Sturmian bounds for He₂H₈¹¹⁺ as a piece of the honeycomb lattice

Nuclei 1–10, of charges 1, 1, 1, 1, 2, 2, 1, 1, 1, 1, are fixed in the xy plane at (0,3), (2,1), (2,3), (3,2), (3,4), (5,0), (5,2), (6,1), (6,3) and (8,1), with x in units of 0.25 and y in units of 0.25√3. An electron in ℝ³, at distances r₁, …, r₁₀ from them, has H = −½Δ − 1/r₁ − 1/r₂ − 1/r₃ − 1/r₄ − 2/r₅ − 2/r₆ − 1/r₇ − 1/r₈ − 1/r₉ − 1/r₁₀ in atomic units. We enclose its ground energy E.

Bounds are rounded outwards (lower ones down, upper ones up), and the ratios Mv/v up for E's lower bound and down for its upper one. Gaps and percentages of −E come from the printed bounds.

The point group C₂h makes the sites within {1,10}, {2,9}, {3,8}, {4,7} and {5,6} equivalent. The table gives the distances Rᵢⱼ, the potential of the other charges Zⱼ, and ⟨H⟩ (rounded up) in each nucleus's own 1s orbital. Distances, overlaps and matrices are shown rounded, but used unrounded.
site | to 1,10 | to 2,9 | to 3,8 | to 4,7 | to 5,6 | Σ Zⱼ/Rᵢⱼ | 1s energy
1 | 2.18 | 1, 1.5 | 0.5, 1.73 | 0.866, 1.32 | 0.866, 1.80 | 10.0 | −7.65
2 | 1, 1.5 | 1.32 | 0.866, 1 | 0.5, 0.866 | 0.866, 1.32 | 11.6 | −8.42
3 | 0.5, 1.73 | 0.866, 1 | 1.32 | 0.5, 0.866 | 0.5, 1.5 | 14.0 | −8.68
4 | 0.866, 1.32 | 0.5, 0.866 | 0.5, 0.866 | 0.5 | 0.866, 1 | 14.5 | −9.14
5 | 0.866, 1.80 | 0.866, 1.32 | 0.5, 1.5 | 0.866, 1 | 1.80 | 9.55 | −10.6
Site 5 gives E ≤ −10.6, and merging all 12 units of charge gives E ≥ −72.

In the inner product of −½Δ + k²/2, k/rᵢ = Σₙ Pᵢₙ/n, where Pᵢₙ projects on the n² Sturmians of shell n about site i (hydrogen orbitals, all with exponent k). So H ≥ −k²/2 exactly when K = Σ ZᵢPᵢₙ/n is at most k (Birman–Schwinger). Past shell N, replacing 1/n by 1/(N+1) raises K and gives a lower bound on E, while replacing it by 0 gives an upper bound. As Σₙ Pᵢₙ = 1, either leaves a finite matrix.

For N = 1, K ≤ 6 + ½Σ ZᵢPᵢ₁, and that sum's nonzero eigenvalues are those of Mᵢⱼ = S(Rᵢⱼ)Zⱼ, with the overlap S(R) = (1+kR)e^(−kR). For a positive v, the top one lies between the least and greatest (Mv)ᵢ/vᵢ (Collatz–Wielandt). At k = 7.1, S(0.5) = 0.131, S(0.866) = 0.015, S(1) = 0.0067, S(1.32) = 0.00087 and the rest are under 0.0005. Here are M, with its columns summed over equivalent sites, and a v:
M | 1,10 | 2,9 | 3,8 | 4,7 | 5,6 | v | Mv/v
1 | 1.000 | 0.007 | 0.131 | 0.016 | 0.031 | 1 | 1.185
2 | 0.007 | 1.001 | 0.022 | 0.146 | 0.032 | 1 | 1.209
3 | 0.131 | 0.022 | 1.001 | 0.146 | 0.262 | 1 | 1.562
4 | 0.016 | 0.146 | 0.146 | 1.131 | 0.044 | 1 | 1.483
5 | 0.015 | 0.016 | 0.131 | 0.022 | 2.000 | 1 | 2.185
So K ≤ 6 + 2.185/2 ≤ 7.1, and E ≥ −25.205.
For the upper bound, K ≥ Σ ZᵢPᵢ₁. At k = 3.35, S(0.5) = 0.501, S(0.866) = 0.214, S(1) = 0.153, S(1.32) = 0.065, S(1.5) = 0.040, S(1.73) = 0.021, S(1.80) = 0.017 and S(2.18) = 0.0056. Here are M, with its columns summed over equivalent sites, and a v:
M | 1,10 | 2,9 | 3,8 | 4,7 | 5,6 | v | Mv/v
1 | 1.006 | 0.192 | 0.522 | 0.279 | 0.462 | 6 | 3.546
2 | 0.192 | 1.065 | 0.367 | 0.715 | 0.558 | 8 | 3.484
3 | 0.522 | 0.367 | 1.065 | 0.715 | 1.081 | 11 | 3.379
4 | 0.279 | 0.715 | 0.715 | 1.501 | 0.734 | 12 | 3.385
5 | 0.231 | 0.279 | 0.541 | 0.367 | 2.034 | 10 | 3.430
So K reaches 3.379 ≥ 3.35, and E ≤ −5.61125.

More shells, with k tuned, give these bounds in interval arithmetic. Only functions invariant under C₂h are needed, as the ground state is positive.
N | functions | tail 12/(N+1) | lower | upper | gap/(−E) | time
1 | 5 | 6 | −24.7 | −5.7 | 140% | 20 ms
2 | 20 | 4 | −15.9 | −9.0 | 51% | 20 ms
3 | 50 | 3 | −14.1 | −11.4 | 20% | 20 ms
4 | 100 | 12/5 | −13.72 | −12.85 | 6.4% | 30 ms
6 | 280 | 12/7 | −13.60 | −13.47 | 0.96% | 60 ms
8 | 600 | 4/3 | −13.578 | −13.539 | 0.29% | 0.2 s
12 | 1820 | 12/13 | −13.5692 | −13.5592 | 0.074% | 3.3 s
From N = 8 to 12 the gap falls like N^−3.4. The upper bound passes site 5's −10.6 by N = 3. An uncertified Ritz calculation in 484 Gaussians gives −13.565.

A cut only misprices the weight beyond it. Here, uncertified, are the N = 12 trial state's weights ⟨Pᵢₙ⟩ in percent, the Gaussians' ⟨1/rᵢ⟩ = −∂E/∂Zᵢ, and the same derivative of the N = 2 lower bound.
site | n=1 | 2 | 3 | 4 | 5 | 6 | n>6 | ⟨1/rᵢ⟩ | at N=2
1 | 2.6 | 12.9 | 27.5 | 28.0 | 16.8 | 7.3 | 4.9 | 0.969 | 1.61
2 | 9.7 | 30.7 | 37.5 | 17.1 | 3.0 | 0.9 | 1.1 | 1.36 | 1.69
3 | 18.2 | 31.1 | 27.1 | 15.4 | 5.2 | 1.5 | 1.5 | 1.53 | 2.15
4 | 34.4 | 41.1 | 19.1 | 3.7 | 0.9 | 0.3 | 0.5 | 1.99 | 2.07
5 | 9.5 | 20.5 | 28.7 | 23.4 | 11.4 | 3.7 | 2.8 | 1.23 | 2.45
So ⟨−½Δ⟩ ≈ −13.57 + 2×0.969 + 2×1.36 + 2×1.53 + 2×1.99 + 4×1.23 ≈ 3.0. Cutting only some sites from 8 shells to 2 drops the lower bound from −13.58 to −14.25 for {5,6} (4.9% of −E), −14.04 for {1,10} (3.4%), −13.76 for {3,8} (1.3%), −13.74 for {2,9} (1.2%) and −13.63 for {4,7} (0.37%).

Taking one nucleus away, with the others fixed, releases its repulsion less the rise in E:
removed | N | new E | repulsion lost | net energy released
1 | 8 | [−12.673, −12.641] | [10.032, 10.033] | [9.103, 9.147]
2 | 8 | [−12.308, −12.268] | [11.553, 11.554] | [10.251, 10.303]
3 | 8 | [−12.270, −12.231] | [13.976, 13.977] | [12.637, 12.688]
4 | 8 | [−11.793, −11.746] | [14.529, 14.530] | [12.705, 12.764]
5 | 8 | [−11.607, −11.576] | [19.101, 19.102] | [17.107, 17.150]
Losing nucleus 5 provably releases most among these.